A one-dimensional cluster A₃B₂ with contact forces

The real line holds three bosons A of mass 5 and two bosons B of mass 2. H = Σpᵢ²/2mᵢ + Σgᵢⱼδ(xᵢ − xⱼ) over ten pairs (ħ = 1), where g(AA) = −4, g(AB) = −1 and g(BB) = −1. Is A₃B₂ stable, and where is the bottom E of its spectrum?

Decimal bounds, including those on the margin of stability, are rounded outwards (lower ones down, upper ones up). Percentages come from the printed bounds.

A pair of reduced mass μ has the cusp exp(−κ|x|), with κ = −μg: κ(AA) = 4 × 5/2 = 10, κ(AB) = 1 × 10/7 = 10/7 and κ(BB) = 1 × 1 = 1. So A₂ is bound at −½ × 10 × 4 = −20, AB is bound at −½ × 10/7 × 1 = −5/7 and B₂ is bound at −½ × 1 × 1 = −1/2.

Hall–Post: the internal kinetic energy is the sum of the pairs' relative ones with weights (mᵢ + mⱼ)/19, and each weight divides that pair's energy. That gives E ≥ −3 × 20/(10/19) − 6 × (5/7)/(7/19) − (1/2)/(4/19) = −50179/392 ≥ −128.0077.

Barta: E is at least the least Hψ/ψ of any positive ψ. The product ψ of the ten cusps cancels every δ, and decays in each gap at the rate a = Σκ of the pairs spanning it. With vᵢ = −∂ᵢ ln ψ/mᵢ, the six orderings up to reflection have
ordering | a | v | Hψ/ψ = −Σ½mv² | probability
AAABB | 160/7, 180/7, 60/7, 37/7 | −32/7, −4/7, 24/7, 23/14, 37/14 | −2560/49 − 40/49 − 1440/49 − 529/196 − 1369/196 = −9029/98 | 0.3926
AABAB | 160/7, 180/7, 177/7, 37/7 | −32/7, −4/7, 3/14, 4, 37/14 | −2560/49 − 40/49 − 9/196 − 40 − 1369/196 = −9809/98 | 0.1331
AABBA | 160/7, 180/7, 177/7, 160/7 | −32/7, −4/7, 3/14, 17/14, 32/7 | −2560/49 − 40/49 − 9/196 − 289/196 − 2560/49 = −10469/98 | 0.0308
ABAAB | 160/7, 177/7, 177/7, 37/7 | −32/7, −17/14, 0, 4, 37/14 | −2560/49 − 289/196 − 40 − 1369/196 = −9869/98 | 0.1353
ABABA | 160/7, 177/7, 177/7, 160/7 | −32/7, −17/14, 0, 17/14, 32/7 | −2560/49 − 289/196 − 289/196 − 2560/49 = −10529/98 | 0.0156
BAAAB | 37/7, 177/7, 177/7, 37/7 | −37/14, −4, 0, 4, 37/14 | −1369/196 − 40 − 40 − 1369/196 = −9209/98 | 0.2926
The least value, in ABABA, proves E ≥ −10529/98 ≥ −107.4388. The probabilities go as 1/Πa, halved for ABABA and BAAAB with no separate mirror image, and averaging with their unrounded values gives E ≤ −95.5809.

The v need not be a gradient. Squaring ∂ᵢ + mᵢvᵢ proves E ≥ −max Σ½mv² whenever the separation speeds of two neighbours, before and after their exchange, add up to at least −2g: 8 for AA, 2 for AB and 2 for BB. The optimum rounds to this, with v reversed and negated in mirror images.
ordering | v | Σ½mv²
AAABB | −4.65, −0.65, 3.35, 1.96, 2.96 | 95.77195
AABAB | −4.53, −0.53, 0.38, 3.77, 2.86 | 95.86075
AABBA | −4.43, −0.43, 0.3, 1.3, 4.21 | 95.61475
ABAAB | −4.4, −1.21, −0.12, 3.88, 2.85 | 95.6586
ABABA | −4.3, −1.27, 0, 1.27, 4.3 | 95.6758
BAAAB | −2.81, −4, 0, 4, 2.81 | 95.7922
In AAABB, for instance, AA has 2 × 4 = 8, AB has −1.39 + 3.39 = 2 with AABAB and BB has 2 × 1 = 2. Hence E ≥ −95.86075.

For an upper bound, let the rate in a gap depend freely on the two groups that it separates: a = 22.8 for A–A₂B₂, 5.7 for B–A₃B, 26 for A₂–AB₂, 25.4 for AB–A₂B and 9.5 for B₂–A₃.
ordering | probability | v | Σ½mv² | contacts Σga
AAABB | 0.3754 | −4.56, −0.64, 3.3, 1.9, 2.85 | 91.97 | −91.2 − 104 − 9.5 − 5.7 = −210.4
AABAB | 0.1404 | −4.56, −0.64, 0.3, 3.94, 2.85 | 100.0 | −91.2 − 26 − 25.4 − 5.7 = −148.3
AABBA | 0.0351 | −4.56, −0.64, 0.3, 1.3, 4.56 | 106.8 | −91.2 − 26 − 25.4 − 22.8 = −165.4
ABAAB | 0.1437 | −4.56, −1.3, 0, 3.94, 2.85 | 100.6 | −22.8 − 25.4 − 101.6 − 5.7 = −155.5
ABABA | 0.0180 | −4.56, −1.3, 0, 1.3, 4.56 | 107.3 | −22.8 − 25.4 − 25.4 − 22.8 = −96.4
BAAAB | 0.2874 | −2.85, −3.94, 0, 3.94, 2.85 | 93.86 | −5.7 − 101.6 − 101.6 − 5.7 = −214.6
The unrounded entries give E ≤ −95.6900, and sums of 3, 8 and 24 such functions, with identical particles told apart and then symmetrized, give −95.7027, −95.7182 and −95.7209 (3.4 s).

Against E ≤ −95.7209, relative gaps are 34% for Hall–Post, 12% for Barta and 0.047% for the unrounded v, whose bound is −95.7657 (20 ms). Uncertified, the optimum's multipliers (and the trial state) give probability 0.359 (0.367) to AAABB, 0.291 (0.291) to BAAAB and 0.148 (0.145) to ABAAB, the trial state's three likeliest orderings, while ⟨δ⟩ is 13.54 (13.53) for AA, 4.34 (4.34) for AB and 3.04 (3.02) for BB.

The same bound on the fragments gives thresholds of at least −86.5143 for B + A₃B, −161/2 for B₂ + A₃, at least −27.7016 for A + A₂B₂, at least −23.5992 for AB + A₂B and at least −22.5728 for A₂ + AB₂. So A₃B₂ is stable, by at least 9.2066, or about 9.6% of |E|.